Weighted clusters for the spin-3/2 Heisenberg model on the J₁–J₂ triangular lattice, J = (1, 0.4)

Spins 3/2 sit on the infinite J₁–J₂ triangular lattice. Its 2D cell has one site (A), and A(1,0) is A shifted by (1,0) cells. Each cell's six bonds form two symmetry classes:
class 1, J₁ = 1: A–A(1,0), A–A(0,1), A–A(1,−1) (first neighbours, making a connected net)
class 2, J₂ = 0.4: A–A(1,1), A–A(2,−1), A–A(1,−2) (second neighbours, making separate nets)
H = Σ J Sᵢ·Sⱼ counts each bond once, with ħ = 1. Bound the ground-state energy per site, e.

Bounds are rounded outwards (lower ones down, upper ones up), and a tiny safety margin can shift even round values. Gaps and percentages come from the printed numbers.

Let c₁, c₂ be the means of ⟨S·S⟩ over each class. Then e = 3c₁ + 1.2 c₂. Adding angular momenta shows 5c₁ + c₂ ≥ −15/2 on a tetrahedron (A, A(1,0), A(0,1), A(1,1)) and 12c₁ + 6c₂ ≥ −39/2 on a complete multipartite graph of 1 + 2 + 2 + 2 sites (A, A(1,0), A(−1,0), A(0,1), A(0,−1), A(1,−1), A(−1,1)). Multiplying by 0.2 and 1/6 and summing gives e ≥ −4.7500.

Any state bounds e from above. These repeat a unit along the given cell vectors, perhaps with commuting or disjoint gates on top, so that interval arithmetic can evaluate them on the infinite lattice.
optimized unit | repeated by | e ≤
two unentangled spins | (1,0) (1,−2) | −3.15 + 10⁻⁶
two spins with 12 commuting gates exp(−iθSᶻSᶻ), one a bond, in local axes | (1,0) (1,−2) | −3.5349
one 8-site cluster | (3,−2) (1,2) | −3.4612
two 8-site clusters joined by eight 2-site gates | (4,−4) (1,3) | −3.5484

For Anderson's cluster bound, spread one cell's total couplings, 3 for c₁ and 1.2 for c₂, over the matching terms in a cluster, to make an operator W. Averaged over its symmetry copies, ⟨W⟩ = e in the ground state, so e ≥ λ for its lowest eigenvalue λ. The weights can be tuned, and other terms added with weights that cancel over equivalent places, since neither changes that average. These are five of 30 clusters tried with tuned weights, each the best trade-off of bound and simplicity in its size range, except IV, picked as a weaker contrast:
I, a tetrahedron: A, A(1,0), A(0,1), A(1,1)
II, A with four of its twelve neighbours: A, A(−1,0), A(0,−1), A(−1,1), A(1,0)
III, A with five of its twelve neighbours: A, A(−1,0), A(0,−1), A(−1,1), A(0,1), A(1,−1)
IV, a class-2 triangle with three of its 22 neighbours: A, A(1,1), A(−1,2), A(1,0), A(−1,1), A(0,2)
V, A with six of its twelve neighbours: A, A(1,0), A(−1,0), A(0,1), A(0,−1), A(1,−1), A(−1,1)

The table has certified lower bounds on e, with the number of free weights in brackets. The gap is from a row's best bound to the best trial state's energy, relative to that energy's magnitude, 3.5484.
cluster | sites | bonds by class | equal weights | tuned weights | added pair terms | added four-site terms | gap | seconds
I | 4 | 5+1 | −6.7501 | −5.6251 (1) | −5.5876 (2) | none free | 57% | 0.1
II | 5 | 6+3 | −5.4201 | −4.6891 (4) | −4.6857 (8) | −4.6838 (9) | 32% | 0.2
III | 6 | 9+4 | −5.0556 | −4.4905 (6) | −4.4530 (12) | −4.3832 (23) | 24% | 0.6
IV | 6 | 6+6 | −6.5990 | none free | none free | none free | 86% | <0.1
V | 7 | 12+6 | −4.5088 | −4.2117 (1) | −4.2104 (2) | not run | 19% | 0.9
On V, tuned weights close 31% of the gap from −4.5088 and added pair terms 0.14%. The 5 sites of II beat the 6 of IV by 1.9152.

Number the sites of V from 1 to 7. Each row's terms share its weight evenly.
for | terms | equal weight | mean in a ground state of that W | tuned weight
c₁ | 1–2, 1–3, 1–4, 1–5, 1–6, 1–7 | 1.5 | −0.750 | 2.1
c₁ | 2–4, 2–6, 3–5, 3–7, 4–7, 5–6 | 1.5 | −1.306 | 0.9
c₂ | 2–5, 2–7, 3–4, 3–6, 4–6, 5–7 | 1.2 | −1.187 | 1.2
Equal weights let c₁ be −1.306 on 2–4 but −0.750 on the equivalent 1–2. Tuning gives these two terms the weights 0.15 and 0.35, and both means become −0.960 in a mixture of the tuned W's lowest states. For total Sᶻ = 1/2, 3/2, 5/2, 7/2, 9/2, W's lowest levels are −4.2120, −4.2120, −4.0343, −3.6817, −3.1540, and no other sector goes below the least of them. With these rounded weights, interval Cholesky factorization proves W ≥ −4.2120, so e ≥ −4.2120. The table's −4.2117 comes from a separate certificate, with the weights tuned to seven decimals.

That optimum still tells apart operators that the lattice makes equivalent. Added terms equalize the set below.
added terms | mean beforehand | weight
(S·S)² on 1–2, 1–3, 1–4, 1–5, 1–6, 1–7 | 7.208 | 0.013
(S·S)² on 2–4, 2–6, 3–5, 3–7, 4–7, 5–6 | 6.794 | −0.013
The three earlier weights are now 2.12, 0.88, 1.2. With this rounding, W ≥ −4.2105, so e ≥ −4.2105, a gain of 0.0015. The table's −4.2104 comes from a separate certificate, with the weights tuned to seven decimals.

The best lower bound is the table's entry for V with added pair terms, whose certificate isn't printed. So −4.2104 ≤ e ≤ −3.5484, which is 0.3984 to 1.0604 below the unentangled state's −3.15.
uncertified mean | optimum of cluster V | best trial state | difference × coefficient in e
c₁ | −0.9635 | −0.9180 | 0.1365
c₂ | −1.0999 | −0.6621 | 0.5254
The last column adds up to 0.6619, which differs from cluster V's gap of 0.6620 owing to rounding.

Retuning cluster III, without added terms, at other values of J₂ gives these bounds, beside its uncertified means:
J₂ | e ≥ | c₁ | c₂
−0.2 | −5.6567 | −1.44 | 2.22
0 | −4.3463 | −1.45 | 2.10
0.2 | −3.8694 | −1.12 | −0.85
0.6 | −5.1818 | −0.98 | −1.24
0.8 | −5.9646 | −0.90 | −1.36
1.2 | −7.6913 | −0.75 | −1.51
Used as a trial state at another J₂, the original ground state has energy e + (3c₂)(J₂ − 0.4), which can't be below that row's bound. Since e ≤ −3.5484, J₂ = 1.2 gives c₂ ≥ (−7.6913 + 3.5484)/2.4 ≥ −1.727 and J₂ = 0.2 gives c₂ ≤ (−3.8694 + 3.5484)/(−0.6) ≤ 0.535.